The saturation field of a spin-½ Heisenberg strip with two sites, one triangle and two pentagons per cell

Each cell n ∈ ℤ has spins aₙ and bₙ of length ½ (ħ = 1), and

H = H₀ − h Sᶻ_total, with H₀ = Σₙ [aₙ·bₙ + aₙ·bₙ₊₁ + aₙ·aₙ₊₂ + bₙ·aₙ₊₂].

Bracket h_sat, the least h at which the polarized state is a ground state.

Upper bounds are rounded up.

The polarized state has ⟨H₀⟩ = 1 per cell. A magnon (one spin lowered by a step) of momentum k costs an eigenvalue of h + T, where the Hermitian matrix T has

T_aa = −2.5 + cos 2k, T_bb = −1.5, T_ab = 0.5 (1 + e^(ik) + e^(−2ik)).

With u = cos k, det(h + T) = h² + 2u²h − 5h − 2u³ − 4u² + u + 5. This is h(h − 3) at k = 0 and (h − 2)(h − 1) at k = π. Over all k, the largest root in h occurs at k ≈ 0.543π. Below it a magnon lowers the energy, so h_sat ≥ h₁ ≈ 3.64890.

For each spin let ν = ½ − Sᶻ and β = S⁺. Then, summing the quadratic form over sites, H = const + β†(h + T)β + V, with

V = Σₙ [ν(aₙ)ν(bₙ) + ν(aₙ)ν(bₙ₊₁) + ν(aₙ)ν(aₙ₊₂) + ν(bₙ)ν(aₙ₊₂)].

Every part is nonnegative at h₁, so h_sat = h₁ exactly.

For comparison, H is the sum of the translates of

K = (1/2) (a₁·b₁ + a₂·b₂) + a₁·b₂ + a₁·a₃ + b₁·a₃ − h[(1/3) (aᶻ₁ + aᶻ₂ + aᶻ₃) + (1/2) (bᶻ₁ + bᶻ₂)],

whose polarized state lies below all its states with 1, 2, 3 and 4 magnons beyond h ≈ 5.2024, 3.264, 2.289 and 1.104 respectively (no larger number needs more than the highest of these), so h_sat ≤ 5.203. Adding to K the best terms that cancel between translates gives 3.64891.

With coupling g on bₙ·aₙ₊₂, the cluster a₁…a₄ confirms each h₁ as h_sat to 0.00001:

g | h₁ | reached at
−1 | 3.0511 | k ≈ 0.451π
0.25 | 3.3047 | k ≈ 0.495π
0.5 | 3.3974 | k ≈ 0.510π
1.5 | 3.9837 | k ≈ 0.571π
2 | 4.3771 | k ≈ 0.591π
3 | 5.2564 | k ≈ 0.615π